The transverse-field Ising model on a 9-site fragment of the face-centred cubic lattice, at Γ = 4

With Pauli matrices on 9 sites, H = C − Γ Σ Xᵢ and C = Σ J ZᵢZⱼ over 14 bonds:
J = 1 on 1–2, 1–4, 1–5, 1–7, 2–4, 2–5, 3–5, 3–9, 4–6, 4–7, 4–8, 5–7, 5–9, 6–8
Bound the lowest energy E₀.

Bounds are rounded outwards (lower ones down, upper ones up), and the values g(b) are rounded down before they are summed. Errors come from the printed bounds.

C is least, −6, in 36 configurations, such as {4,5} down, which frustrates 1–2, 1–7, 3–9, 6–8. So −6 − 9×4 = −42 ≤ E₀ ≤ −36, the energy with every X = 1. Give each site half of its bonds' energy, of size at most ½Σ|J|. Xᵢ anticommutes with that, so E₀ ≥ −4×√(4² + 1²) − 2×√(4² + 1.5²) − √(4² + 2²) − 2×√(4² + 2.5²) ≥ −38.943.

No off-diagonal element is positive, so E₀ ≥ min Hψ/ψ over configurations, for any ψ > 0 (Barta). Take ψ = r^(C/2) with r = 0.893. If flipping site i raises C by 2bᵢ, then Hψ/ψ = Σ g(bᵢ) with g(b) = −b/2 − 4×0.893ᵇ, which is at least −4.772 at b = 5, −4.544 at 4, −4.349 at 3, −4.19 at 2, −4.072 at 1, −4 at 0, −3.98 at −1, −4.016 at −2, −4.118 at −3, −4.291 at −4, −4.544 at −5. The worst configuration at each value of C:
C | configurations | down spins of the worst | Hψ/ψ
−6 | 36 | {4,5} | 2g(5) + 2g(1) + 5g(0) ≥ −37.688
−4 | 72 | {2,4,5} | 2g(3) + g(2) + g(1) + 4g(0) + g(−1) ≥ −36.94
−2 | 114 | {1,4,5,6,8} | 3g(3) + 3g(0) + g(−1) + 2g(−2) ≥ −37.059
0 | 120 | {3,4} | g(5) + g(2) + 3g(0) + 2g(−1) + g(−2) + g(−3) ≥ −37.056
2 | 64 | {1,3} | g(4) + g(2) + g(0) + 3g(−1) + 2g(−2) + g(−3) ≥ −36.824
4 | 56 | {4} | g(5) + 2g(0) + 2g(−1) + 3g(−2) + g(−5) ≥ −37.324
6 | 28 | {3,6} | 2g(2) + 2g(0) + 4g(−3) + g(−4) ≥ −37.143
8 | 8 | {2} | g(3) + 5g(−2) + 3g(−3) ≥ −36.783
10 | 12 | {3} | g(2) + g(0) + 2g(−2) + 3g(−3) + g(−4) + g(−5) ≥ −37.411
14 | 2 | {} | 4g(−2) + 2g(−3) + g(−4) + 2g(−5) ≥ −37.679
So Barta's bound is E₀ ≥ −37.688.

The eigenvector certifies −36.76528 ≤ E₀ ≤ −36.76527. It has mean X ≈ 0.98, and weight ≈ 0.14 on the 36 minima of C. Optimized Barta and Rayleigh bounds, with sizes counted after symmetry, and errors from that upper end relative to the 0.76527 that it gains below −36:
  log ψ ∝ C (1 parameter): −37.686 (120%) and −36.7596 (0.74%)
  a weight per bond (5 parameters): −37.324 (73%) and −36.7605 (0.62%)
  + ZᵢZⱼ at distance 2 (9 parameters): −36.832 (8.7%) and −36.76518 (0.012%)
  + all ZᵢZⱼ (11 parameters): −36.806 (5.3%) and −36.76525 (<0.01%)
  + any function of each bᵢ (17 parameters): −36.7711 (0.76%) and −36.76527 (<0.01%)
Minimizing ⟨H⟩ subject only to ⟨O†O⟩ ≥ 0 needs no enumeration. It gives −36.778 (1.7%; 37 moments) with O spanned by 1 and single Paulis, −36.778 (1.7%; 73 moments) with bond ZZ too and −36.76531 (<0.01%; 357 moments, 0.4 s) with all bond strings.

The two simple lower bounds at other fields, each retuned, with wC shared out among the sites and the rest bounded by C's minimum:
Γ | w | anticommutation ≥ | r | Barta ≥ | E₀ ≤
0.25 | 0.05 | −8.08 | 0.54 | −7.55 | −7.05
1 | 0.3 | −14.24 | 0.723 | −12.85 | −11.46
3 | 0.8 | −30.70 | 0.865 | −29.10 | −27.98
10 | 1 | −91.24 | 0.9529 | −90.78 | −90.32